Ground-state phase diagram of the hard-core lattice gas on the stacked kagome lattice

The infinite stacked kagome lattice consists of the integer points (x, y, z) with x and y not both even, with metric R² = x² + xy + y² + z². Each site has an occupation n = 0 or 1, and H = Σ V nᵢnⱼ − Σ μ nᵢ, counting each pair once, with couplings labelled by symmetry class. No two particles may form a pair of class 1 or 1′.

class | R² | example | pairs per site
1 | 1 | (1,0,0) to (0,1,0), Δz = 0 | 2
1′ | 1 | (1,0,0) to (1,0,1), Δz = ±1 | 1
2 | 2 | (0,1,0) to (1,0,1) | 4
3 | 3 | (−1,0,0) to (0,1,0) | 2
4 | 4 | (−1,0,0) to (0,1,1), Δz = ±1 | 4

Bound the ground-state energy per site, E₀, for all real V₂, V₃, V₄ and μ.

With spatial averages θ = ⟨n⟩ and P = ⟨nᵢnⱼ⟩, the energy per site is E = −μθ + 4V₂P₂ + 2V₃P₃ + 4V₄P₄. An inequality that holds in every state of a small cluster can be averaged over all the cluster's symmetry images. That makes it a linear constraint on these moments in any configuration, periodic or not. Below, a, b, c, … are the values on a cluster's sites, in order, and brackets give the classes of their pairs.

On the triangle a (1,0,0), b (0,1,0), c (1,1,1) [ab excluded; ac, bc in class 2], the integer N = a+b−c has ⟨N⟩ = θ and ⟨N²⟩ = 3θ − 4P₂, so N(N−1) ≥ 0 gives L₁ = θ − 2P₂ ≥ 0.
On the right triangle a (0,−1,0), b (1,0,0), c (1,0,1) [bc excluded; ab in 3; ac in 4], (b+c−a)(b+c−a−1) ≥ 0 gives L₂ = θ − P₃ − P₄ ≥ 0.
On (−1,0,0), (0,1,0), (1,−1,1) [ab in 3; ac, bc in 4], (a+b−c)(a+b−c−1) ≥ 0 gives L₃ = θ + P₃ − 2P₄ ≥ 0.
On a (0,−1,0), b (−1,0,0), c (1,0,0), d (0,1,0), e (1,−1,1), f (1,0,1) [ab, cd, cf, ef excluded; ae in 2; ac, bd in 3; af, be, de in 4], L₄ = ⟨bd(1−e) + a(1−c)(1−e)(1−f) + ae(1−c)(1−d) + e(1−a)(1−b)(1−d)⟩ = 2θ − P₂ − 3P₄ ≥ 0.
On a (1,0,0), b (0,1,0), c (1,1,0), d (1,0,1), e (0,1,1), f (1,1,1) [ab, ac, ad, bc, be, cf, de, df, ef excluded; ae, af, bd, bf, cd, ce in 2], N = a+b+c+d+e+f has ⟨N⟩ = 6θ and ⟨N²⟩ = 6θ + 12P₂, so (N−1)(N−2) ≥ 0 gives L₅ = 1 − 6θ + 6P₂ ≥ 0.
On a (1,−1,0), b (−1,0,0), c (0,1,0), d (1,−1,1), e (−1,0,1), f (0,1,1) [ad, be, cf excluded; ab, ac, bc, de, df, ef in 3; ae, af, bd, bf, cd, ce in 4], N = a+b+c+d+e+f has ⟨N⟩ = 6θ and ⟨N²⟩ = 6θ + 12P₃ + 12P₄, so (N−1)(N−2) ≥ 0 gives L₆ = 1 − 6θ + 6P₃ + 6P₄ ≥ 0.
On a (1,−1,0), b (−1,0,0), c (1,0,0), d (−1,1,0), e (0,1,0), f (0,−1,1), g (1,0,1), k (−1,1,1), l (0,1,1), add these lines, whose means follow the arrows:
  3(a + b + c + d) + 2(f + l) → 16θ
  −2(af + bf + cl + dl) → −8P₂
  2ab − 3(ae + be) − 4cd → −8P₃
  −2(cf + df) − 3(ck + dg) − 5(al + bl) → −20P₄
  2fl − (ad + bc) → 0, in a further class 4‴, with R² = 4
Over 100 allowed states the least sum is 0, so L₇ = 4θ − 2P₂ − 2P₃ − 5P₄ ≥ 0.

These, with the obvious P₂ ≥ 0, P₃ ≥ 0 and P₄ ≥ 0, enclose a polytope with 11 vertices. As E is linear, its least value at a vertex bounds E₀ from below.

vertex | k with Lₖ = 0 | θ | P₂ | P₃ | P₄ | E
I | 1, 2, 3, 4, 7 | 0 | 0 | 0 | 0 | 0
II | 1, 5, 6 | 1/3 | 1/6 | 1/6 | 0 | (2V₂ + V₃ − μ)/3
III | 1, 3, 4, 5, 6 | 1/3 | 1/6 | 0 | 1/6 | (2V₂ + 2V₄ − μ)/3
IV | 5, 6 | 1/6 | 0 | 0 | 0 | −μ/6
V | 1, 2, 5 | 1/3 | 1/6 | 1/3 | 0 | (2V₂ + 2V₃ − μ)/3
VI | 1, 4, 5, 7 | 1/3 | 1/6 | 1/12 | 1/6 | (4V₂ + V₃ + 4V₄ − 2μ)/6
VII | 1, 6 | 1/6 | 1/12 | 0 | 0 | (2V₂ − μ)/6
VIII | 3, 5 | 1/6 | 0 | 0 | 1/12 | (2V₄ − μ)/6
IX | 1, 2, 5, 7 | 1/3 | 1/6 | 2/9 | 1/9 | (6V₂ + 4V₃ + 4V₄ − 3μ)/9
X | 2, 5 | 1/6 | 0 | 1/6 | 0 | (2V₃ − μ)/6
XI | 2, 3, 4, 5, 7 | 1/6 | 0 | 1/18 | 1/9 | (2V₃ + 8V₄ − 3μ)/18

Periodic structures realize these:
I: the empty lattice.
II: particles only where 2x + y + 2z ≡ 1 mod 4 (6-site cell, space group Imma).
III: particles only at (1,0,0), (1,1,1), with periods (2,0,0), (0,2,0), (0,0,2) (6-site cell, space group Cccm).
IV: particles only at (1,1,0), with periods (2,0,0), (0,2,0), (0,0,2) (6-site cell, space group Cmmm).
V: particles only where x − y + z ≡ 0 mod 3 (9-site cell, space group R-3m).
VI: particles only at (0,1,0), (1,0,1), (1,1,2), (1,0,3), with periods (2,0,0), (0,2,2), (0,2,−2) (12-site cell, space group Imma).
VII: particles only at (0,1,0), (1,1,1), with periods (2,0,0), (0,0,2), (−2,4,0) (12-site cell, space group Pmna).
VIII: particles only at (0,1,0), (1,3,1), with periods (2,0,0), (0,0,2), (−2,4,0) (12-site cell, space group Pmna).
IX: particles only where x − y + 6z ≡ 0, 2, 5, 9 mod 12 (18-site cell, space group Imma).
X: particles only where 2x − 2y + 3z ≡ 0 mod 6 (18-site cell, space group P6/mmm).
XI: particles only where 2x + y + 3z ≡ 0 mod 6 (18-site cell, space group Cmmm).

As all 11 are realized, the bound is always exact. A realized vertex is a ground state wherever no adjacent vertex (in brackets) is lower, for example:
IX: 3μ ≥ 6V₂ + 4V₃ + 4V₄ (I), V₃ ≥ 2V₄ (V), 4V₄ ≥ 5V₃ (VI), μ ≥ 4V₂ + 2V₃ (XI).
X: μ ≥ 2V₃ (I), V₃ ≤ 0 (IV), 4V₂ + 2V₃ ≥ μ (V), 2V₄ ≥ V₃ (XI).
XI: 3μ ≥ 2V₃ + 8V₄ (I), 12V₂ + 4V₄ ≥ 2V₃ + 3μ (III), 12V₂ + V₃ + 4V₄ ≥ 3μ (VI), V₃ + V₄ ≤ 0 (VIII), 4V₂ + 2V₃ ≥ μ (IX), V₃ ≥ 2V₄ (X).

The last table starts from the box in which each moment has its own range, and admits the Lₖ by cluster size. It counts the region's vertices and those that a structure realizes. The searches whose results were kept took 0.1 s, with candidate clusters and inequalities already listed.

inequalities | vertices | realized | relative volume
none | 16 | 1 | 6440
up to 3 sites | 9 | 1 | 335
up to 6 sites | 10 | 9 | 1.03
up to 9 sites | 11 | 11 | 1.00